Hydrogen in a spherical cavity with a screening cloud: local-energy bounds

In atomic units, H = −½∇² − 1/r + 0.375 − 0.0078125r² acts in the 3D continuum region r < 4, with ψ = 0 at r = 4. The terms after the first two are the potential of a uniform cloud of charge −1 that fills the ball. Bound E, the lowest level with ℓ = 1, from both sides. Levels are counted within that sector.

Bounds, including intermediate ones, are rounded outwards (lower ones down, upper ones up). Gaps and shortfalls come from the printed numbers.

The terms 0.375 − 0.0078125r² are at least 0.25. Removing the wall at r = 4 lowers every level, to the Coulomb level n = 1 + 1 = 2, so E ≥ −1²/(2·2²) + 0.25 = 0.1250. A share 0.45 of the kinetic energy holds −1/r above its level n = 2, −0.125/0.45. The other 0.55 sees the empty cavity, whose lowest level exceeds 0.6309, so E ≥ 0.55·0.6309 − 0.125/0.45 + 0.25 ≥ 0.3192. The tangent 1/r ≤ (27/32)/r² + 8/27 turns the empty cavity's Bessel order 3/2 into 3/4. That function's first positive zero exceeds 3.491, so E ≥ 3.491²/32 − 8/27 + 0.25 ≥ 0.3345.

Put r = 4x and write the radial function as r f(x). On 0 < x < 1,
  Hf = [−x f″ − 4f′ − (8 − 12x + 4x³)f]/(32x).
The boundary condition is f(1) = 0. If f > 0 inside, E lies between the extremes of the local energy e = Hf/f (Barta). For e to stay finite, f needs f′(0) = −2f(0) (the cusp) and f″(1) = −4f′(1).

Degree 3 allows:
  f = (1 − x)(4 − 4x + x²) = 4 − 8x + 5x² − x³,
  f′ = −8 + 10x − 3x²,
  f″ = 10 − 6x,
  32x·Hf = 62x − 118x² + 52x³ + 20x⁴ − 20x⁵ + 4x⁶,
  e = (31 − 28x − 2x² + 8x³ − 2x⁴)/(64 − 64x + 16x²).
Expand both polynomials in x^j(1 − x)^(4 − j):
j | numerator | denominator | ratio
0 | 31 | 64 | 0.4844
1 | 96 | 192 | 0.5000
2 | 100 | 208 | 0.4808
3 | 44 | 96 | 0.4583
4 | 7 | 16 | 0.4375
The denominators are positive, so f has no other zero and e is a weighted mean of the ratios. Rows 4 and 1 prove 0.4375 ≤ E ≤ 0.5000.

Degree 7 does better:
  f = (1 − x)(1173 − 1173x + 319x² + 82x³ − 186x⁴ + 109x⁵ − 20x⁶) = 1173 − 2346x + 1492x² − 237x³ − 268x⁴ + 295x⁵ − 129x⁶ + 20x⁷,
  f′ = −2346 + 2984x − 711x² − 1072x³ + 1475x⁴ − 774x⁵ + 140x⁶,
  f″ = 2984 − 1422x − 3216x² + 5900x³ − 3870x⁴ + 840x⁵,
  32x·Hf = 17924x − 35822x² + 22612x³ − 3116x⁴ − 4578x⁵ + 4120x⁶ − 636x⁷ − 940x⁸ + 516x⁹ − 80x¹⁰,
  e = (8962 − 8949x + 2357x² + 799x³ − 1490x⁴ + 570x⁵ + 252x⁶ − 218x⁷ + 40x⁸)/(18768 − 18768x + 5104x² + 1312x³ − 2976x⁴ + 1744x⁵ − 320x⁶).
Expand both polynomials in x^j(1 − x)^(8 − j):
j | numerator | denominator | ratio
0 | 8962 | 18768 | 0.477515
1 | 62747 | 131376 | 0.477614
2 | 190650 | 399232 | 0.477542
3 | 328884 | 688816 | 0.477463
4 | 351985 | 737024 | 0.477576
5 | 238397 | 499168 | 0.477589
6 | 99374 | 208112 | 0.477502
7 | 23226 | 48640 | 0.477508
8 | 2323 | 4864 | 0.477590
Rows 3 and 1, rounded outwards, prove 0.477462 ≤ E ≤ 0.477614. Subdivision sharpens that to 0.477514 ≤ E ≤ 0.477591, with e least at x = 0.

The next level in the sector is Δ ≈ 1.12 higher. Polynomials fitted to flatten e about a numerical solution's energy, checked exactly, give:
degree | lower | upper | gap/Δ | seconds
5 | 0.4734 | 0.4809 | 0.0067 | 0.007
7 | 0.477528 | 0.477554 | 2.3e-5 | 0.01
9 | 0.4775401 | 0.4775416 | 1.3e-6 | 0.01
11 | 0.4775408180 | 0.4775408195 | 1.3e-9 | 0.02

At E ≈ 0.47754 the eigenfunction's series begins 1 − 2x + 1.27x² − 0.201x³ − 0.235x⁴ + 0.263x⁵, and f/1173 begins 1 − 2x + 1.27x² − 0.202x³ − 0.228x⁴ + 0.251x⁵. The printed f of degree 7 has ⟨r⟩ ≈ 2.207, against 2.207 for the eigenfunction (both uncertified). Its bounds are 6.9e-5 Δ apart, while its mean energy agrees with E to 1e-8 Δ. The comparison bounds fall short of the best upper bound by 0.31 Δ (free atom), 0.14 Δ (shared kinetic energy) and 0.13 Δ (inverse-square tangent).

Local-energy bounds on the same level with ∂ψ/∂r = −σψ at r = 4:
σ | lower | upper
0 | 0.0922 | 0.0923
0.2 | 0.1639 | 0.1640
2 | 0.3804 | 0.3805
∞ (ψ = 0) | 0.4775 | 0.4776